Delsarte–Yudin bounds for 42 axes on ℝP² with the logarithmic repulsion −ln r

N = 42 undirected axes in ℝ³ act as classical particles. Two at an angle θ have the distance r = sin θ. The energy E sums −ln r over all 861 pairs, and E₀ is its minimum.

Bounds are rounded outwards (lower ones down, upper ones up). Gaps come from the printed bounds.

With t = cos²θ, a pair has f(t) = −½ ln(1 − t). The zonal polynomials of ℝP² are P₁ = (3t − 1)/2, P₂ = (35t² − 30t + 3)/8, P₃ = (231t³ − 315t² + 105t − 5)/16, P₄ = (6435t⁴ − 12012t³ + 6930t² − 1260t + 35)/128, P₅ = (46189t⁵ − 109395t⁴ + 90090t³ − 30030t² + 3465t − 63)/256, P₆ = (676039t⁶ − 1939938t⁵ + 2078505t⁴ − 1021020t³ + 225225t² − 18018t + 231)/1024, … By the addition theorem, each structure factor S_k = 1 + (1/21) Σ_pairs P_k(t) is a sum of squares. For h = Σ c_k P_k,
E = 882 c₀ − 21 h(1) + Σ_pairs (f − h) + 21 Σ_(k≥1) c_k S_k,
so E₀ ≥ 882 c₀ − 21 h(1) if h ≤ f and c₁, c₂, … ≥ 0.

Where should h touch f? The uniform moments are ⟨t^j⟩ = 1/3, 1/5, 1/7, 1/9, 1/11, 1/13, 1/15, 1/17, … If S₁ to S_m vanished, a particle's 41 partners would have Σ t^j = 42⟨t^j⟩ − 1 = 13, 37/5, 5, 11/3, 31/11, 29/13, 9/5, 25/17, … up to j = m. Rule m, the Gauss or Radau quadrature for these sums, puts w partners at each root t of a polynomial. As f's derivatives are nonnegative, its Hermite interpolant there is an h ≤ f. Each has c_k ≥ 0, and proves E₀ ≥ 21 Σ w f. The last column is the rule's own 1 + Σ w P_(m+1)(t), which no real configuration can make negative. All entries are calculated from the unrounded t and w.
m | polynomial | t (w) | f(t) | lower bound | S_(m+1)
1 | 41t − 13 | 0.317 (41) | 0.1907 | 164.1 | −14
2 | t(65t − 37) | 0 (18.16), 0.569 (22.84) | 0, 0.4211 | 201.9 | −11
3 | 105t² − 85t + 8 | 0.109 (26.57), 0.701 (14.43) | 0.05755, 0.6033 | 214.91 | −9.2
4 | t(24t² − 25t + 5) | 0 (11.52), 0.270 (19.43), 0.772 (10.05) | 0, 0.1573, 0.7385 | 220.04 | −7.3
5 | 297t³ − 375t² + 115t − 5 | 0.052 (18.77), 0.400 (14.6), 0.811 (7.63) | 0.02665, 0.2556, 0.8318 | 222.10 | −5.3
6 | t(429t³ − 627t² + 255t − 25) | 0 (8.19), 0.144 (15.06), 0.488 (11.39), 0.830 (6.36) | 0, 0.07775, 0.3343, 0.8858 | 222.832 | −2.7
7 | 2145t⁴ − 3432t³ + 1650t² − 240t + 5 | 0.025 (13.17), 0.213 (12.16), 0.526 (9.74), 0.836 (5.93) | 0.01259, 0.1199, 0.3734, 0.9036 | 222.988 | 1.9
At m = 8, the rule has a root outside (0, 1). Rule 7 has S₉ = 8.5, S₁₀ = −4.5, S₁₁ = 0.76, S₁₂ = 0.32, S₁₃ = 0.68.

For an explicit h of degree 5, round the nodes to 0.05, 0.05, 0.4, 0.4, 0.8, 0.8 (doubled where h is tangent). Calculated unrounded and shown to 5 decimals, f's divided differences are
order 0: 0.02565, 0.02565, 0.25541, 0.25541, 0.80472, 0.80472
order 1: 0.52632, 0.65647, 0.83333, 1.37327, 2.5
order 2: 0.37188, 0.50531, 1.34983, 2.81684
order 3: 0.38122, 1.12603, 3.66752
order 4: 0.99307, 3.38865
order 5: 3.19411
h = 0.02565 + 0.52632(t − 0.05) + 0.37188(t − 0.05)² + 0.38122(t − 0.05)²(t − 0.4) + 0.99307(t − 0.05)²(t − 0.4)² + 3.19411(t − 0.05)²(t − 0.4)²(t − 0.8)
= −0.00075 + 0.53473t − 0.25506t² + 2.56178t³ − 4.43691t⁴ + 3.19411t⁵
= 0.28984 + 0.75476 P₁ + 0.32301 P₂ + 0.15036 P₃ + 0.06222 P₄ + 0.0177 P₅.
Here f − h = (t − 0.05)²(t − 0.4)²(t − 0.8)² f⁽⁶⁾(ξ)/720 ≥ 0, h(1) = 1.5979 and E₀ ≥ 222.0.

Rule 7 violates S₁₀ ≥ 0. Linear programs go further, with h ≤ f proved in interval arithmetic.
degree | k > 7 held at S_k ≈ 0 | nearest shells t (w) with w ≥ 0.01, uncertified | lower bound | next S_k ≤ −0.002 (k ≤ 24) | seconds
10 | 10 | 0.234 (10.82), 0.532 (9.4), 0.836 (5.89) | 222.999 | S₁₁ = −4.2 | 0.07
11 | 10, 11 | 0.297 (6.74), 0.543 (8.63), 0.837 (5.82) | 223.012 | S₁₂ = −3.5 | 0.06
12 | 10, 11, 12 | 0.394 (4.95), 0.562 (7.02), 0.838 (5.75) | 223.0238 | S₁₃ = −2.5 | 0.07
13 | 10, 11, 12, 13 | 0.453 (5.88), 0.585 (4.98), 0.839 (5.69) | 223.0307 | S₁₄ = −0.78 | 0.07
24 | 10, 11, 12, 13, 14, 17, 20, 21, 22 | 0.469 (6.16), 0.593 (4.3), 0.839 (5.68) | 223.0320 | – | 0.1

The best of 1000 numerical descents has, numerically, the point group Th and 4 kinds of site (12 + 12 + 12 + 6), with t from 0.001 to 0.868. Its verified energy gives 223.0320 ≤ E₀ ≤ 223.1156. Random positions average 264.20, so the correlation energy (the amount that the upper bound saves) is 41.08. Relative to the correlation energy, the gap is 144% at degree 1, 52% at 2, 20% at 3, 7.5% at 4, 2.5% at 5, 0.69% at 6, 0.31% at 7, 0.28% at 10, 0.25% at 11, 0.22% at 12, 0.21% at 13 and 0.20% at 24.

Of the remaining gap of 0.0836, Σ (f − h) supplies 42.3% (all shares are uncertified, and from unrounded values). Here the trial's pairs are assigned to the relaxed optimum's nearest shell in t, for the first 7 of 9:
r | partners, relaxed | partners, trial | share of gap
0.402 | 5.68 | 6.29 | 41.9%
0.638 | 4.30 | 3.43 | 0.2%
0.729 | 6.16 | 6.57 | 0.2%
0.853 | 2.64 | 2.29 | under 0.1%
0.884 | 5.33 | 5.57 | under 0.1%
0.938 | 5.60 | 5.71 | under 0.1%
0.977 | 3.63 | 2.86 | under 0.1%
The S_k supply 57.7%, with 15.4% from those that the next table leaves out. Forbidding P_k at degree 24 adds the last column to the relative gap. A 0 means zero within the solvers' tolerance.
k | c_k | relaxed S_k | trial S_k | share of gap | loss
1 | 0.776 | 0 | 0 | 0% | 465%
2 | 0.354 | 0 | 0.00016 | 1.4% | 121%
5 | 0.0432 | 0 | 0.014 | 15.3% | 5.8%
6 | 0.0161 | 0 | 0.019 | 7.5% | 1.9%
7 | 0.00381 | 0 | 0.044 | 4.2% | 0.42%
8 | 0 | 3.4 | 3.9 | 0% | 0
9 | 0 | 4.0 | 2.7 | 0% | 0
10 | 0.000825 | 0 | 0.15 | 3.1% | 0.068%
11 | 0.00115 | 0 | 0.37 | 10.8% | 0.053%

No slack term can exceed the gap, so a ground state has every r ≥ 0.23 (by interval bounds on the last f − h; the trial's least is 0.363) and S₁ ≤ 0.0836/(21c₁) ≤ 0.0052.